The order of the levels of a one-electron model of Cu⁸⁺

In the continuum in three dimensions, H = −½∇² + V(r) in atomic units, with V(r) = −(9 + 20/(1 + 3.5(e^(1.4r) − 1)))/r. The parameters are round model values. A level's label starts with its number of radial nodes plus ℓ + 1. In what order do the bound levels come, as 21 spin-½ particles fill them, and how short a proof does each step have?

Bounds are rounded outwards (lower ones down, upper ones up), and each staircase's heights away from the curve that it bounds, sometimes with an extra margin. Gaps between levels come from the printed numbers.

At a fixed energy ε, w = √r times the radial function obeys w″ = Qw in the variable ln r, with Q = (ℓ + ½)² + 2r²(V − ε). By Sturm's theorem its zeros count the sector's levels below ε, and raising Q can only remove zeros. So a staircase above Q can prove that one level is below ε, and a staircase below Q that the next is above. The table lists consecutive levels from a validated integration, with the running number of states. It then gives the gap to the next level, between the middles of their intervals and relative to the lower one's binding energy, a separating ε, and the fewest steps found for the two staircases, with at most 60 each and round radii.

level | E between | states | gap | ε | steps
1s | −339.4 and −339.3 | 2 | 85% | −138 | 5 + 4
2s | −52.17 and −52.16 | 4 | 7.8% | – | none found
2p | −48.09 and −48.08 | 10 | 71% | −31 | 7 + 6
3s | −14.01 and −14.00 | 12 | 10% | – | none found
3p | −12.58 and −12.57 | 18 | 20% | −10.9 | 23 + 16
3d | −10.12 and −10.11 | 28 | 46% | −8 | 8 + 12
4s | −5.475 and −5.474 | 30 | 9.4% | – | none found
4p | −4.959 and −4.958 | 36 | 17% | −4.5 | 36 + 19
4d | −4.115 and −4.114 | 46 | – | – | –
In this model the 21 particles leave seven places free in 3d.

Three of these pairs of staircases are written out below. On a step of height ±k², let a be k times its length in ln r. Then y = w′/w becomes k(y + k tanh a)/(k + y tanh a) for +k², and k(y − k tan a)/(k + y tan a) for −k². A finite first step starts w at y = k, and the last step adds a zero if it's entered with y < −k. A wall is an infinitely high step, which starts w at zero or ends the count. Each row gives the radius where a step ends, its height (proved in interval arithmetic), a, the new y and the zeros so far. The proof itself uses unrounded a and y.

For 2p < −31, Q = 2.25 − 18r + 62r² − 80r/(7e^(1.4r) − 5), and a staircase above Q must give at least one zero:
r | height | a | y | zeros
0.049 | 2.26 | – | 1.503 | 0
0.087 | −0.05 | 0.1284 | 0.7894 | 0
0.13 | −1.24 | 0.4472 | 0.1905 | 0
0.28 | −2.1 | 1.112 | −2.166 | 0
0.38 | −0.03 | 0.05289 | −6.436 | 0
0.65 | 12.55 | 1.902 | 4.133 | 1
∞ | wall | – | – | 1

For 3s > −31, Q = 0.25 − 18r + 62r² − 80r/(7e^(1.4r) − 5), and a staircase below Q must give at most two zeros:
r | height | a | y | zeros
0.00295 | 0.08 | – | 0.2828 | 0
0.0084 | −0.22 | 0.4908 | 0.02433 | 0
0.017 | −0.67 | 0.5771 | −0.4989 | 0
0.033 | −1.41 | 0.7876 | −2.927 | 0
0.49 | −4.63 | 5.805 | −1.063 | 2
∞ | 1.91 | – | k ≈ 1.382 | 2

For 3p < −10.9, Q = 2.25 − 18r + 21.8r² − 80r/(7e^(1.4r) − 5), and a staircase above Q must give at least two zeros:
r | height | a | y | zeros
0.0195 | 2.26 | – | 1.503 | 0
0.033 | 1.2 | 0.5763 | 1.210 | 0
0.045 | 0.55 | 0.2300 | 1.006 | 0
0.056 | 0.02 | 0.03093 | 0.8284 | 0
0.067 | −0.43 | 0.1176 | 0.6534 | 0
0.078 | −0.85 | 0.1402 | 0.4758 | 0
0.089 | −1.24 | 0.1469 | 0.2925 | 0
0.1 | −1.61 | 0.1479 | 0.1001 | 0
0.115 | −1.95 | 0.1952 | −0.1735 | 0
0.13 | −2.38 | 0.1891 | −0.4792 | 0
0.15 | −2.78 | 0.2386 | −0.9512 | 0
0.175 | −3.25 | 0.2779 | −1.725 | 0
0.32 | −3.78 | 1.173 | 5.706 | 1
0.52 | −5.57 | 1.146 | 0.07741 | 1
0.59 | −5.07 | 0.2844 | −0.5750 | 1
0.66 | −4.31 | 0.2328 | −1.142 | 1
0.74 | −3.15 | 0.2031 | −1.738 | 1
0.82 | −1.69 | 0.1335 | −2.330 | 1
0.92 | 0.54 | 0.08456 | −3.097 | 1
1.05 | 4.09 | 0.2673 | −4.281 | 1
1.25 | 10.98 | 0.5777 | −7.813 | 1
1.9 | 45.15 | 2.813 | 7.395 | 2
∞ | wall | – | – | 2

For 3d > −10.9, Q = 6.25 − 18r + 21.8r² − 80r/(7e^(1.4r) − 5), and a staircase below Q must give no zeros:
r | height | a | y | zeros
0.094 | 2.23 | – | 1.493 | 0
0.13 | 1.21 | 0.3567 | 1.277 | 0
0.16 | 0.52 | 0.1497 | 1.096 | 0
0.19 | −0.07 | 0.04547 | 0.9117 | 0
0.22 | −0.55 | 0.1087 | 0.7325 | 0
0.25 | −0.95 | 0.1246 | 0.5579 | 0
0.285 | −1.31 | 0.1500 | 0.3585 | 0
0.33 | −1.64 | 0.1877 | 0.1094 | 0
0.53 | −1.89 | 0.6513 | −0.8849 | 0
0.61 | −1.54 | 0.1745 | −1.262 | 0
0.68 | −0.89 | 0.1025 | −1.576 | 0
0.76 | −0.06 | 0.02724 | −1.919 | 0
0.86 | 1.18 | 0.1343 | −2.322 | 0
1 | 3.14 | 0.2673 | −2.826 | 0
1.25 | 6.62 | 0.5741 | −3.467 | 0
∞ | 14.97 | – | k ≈ 3.869 | 0

For 3d < −8, Q = 6.25 − 18r + 16r² − 80r/(7e^(1.4r) − 5), and a staircase above Q must give at least one zero:
r | height | a | y | zeros
0.125 | 6.26 | – | 2.502 | 0
0.2 | 1.26 | 0.5276 | 1.465 | 0
0.275 | −0.46 | 0.2160 | 0.8932 | 0
0.36 | −1.65 | 0.3460 | 0.3439 | 0
0.71 | −2.52 | 1.078 | −1.862 | 0
0.96 | 0.2 | 0.1349 | −4.079 | 0
1.45 | 11.39 | 1.392 | 16.16 | 1
∞ | wall | – | – | 1

For 4s > −8, Q = 0.25 − 18r + 16r² − 80r/(7e^(1.4r) − 5), and a staircase below Q must give at most three zeros:
r | height | a | y | zeros
0.00225 | 0.12 | – | 0.3464 | 0
0.0056 | −0.07 | 0.2412 | 0.2128 | 0
0.01 | −0.31 | 0.3228 | 0.02351 | 0
0.016 | −0.63 | 0.3731 | −0.2839 | 0
0.0245 | −1.06 | 0.4387 | −0.8808 | 0
0.04 | −1.78 | 0.6540 | −3.854 | 0
0.11 | −4.32 | 2.103 | −0.07734 | 1
0.165 | −5.75 | 0.9723 | −3.772 | 1
0.94 | −9.17 | 5.269 | 0.3651 | 3
1.2 | −6.1 | 0.6031 | −1.212 | 3
1.55 | −1.26 | 0.2873 | −2.268 | 3
∞ | 8.58 | – | k ≈ 2.929 | 3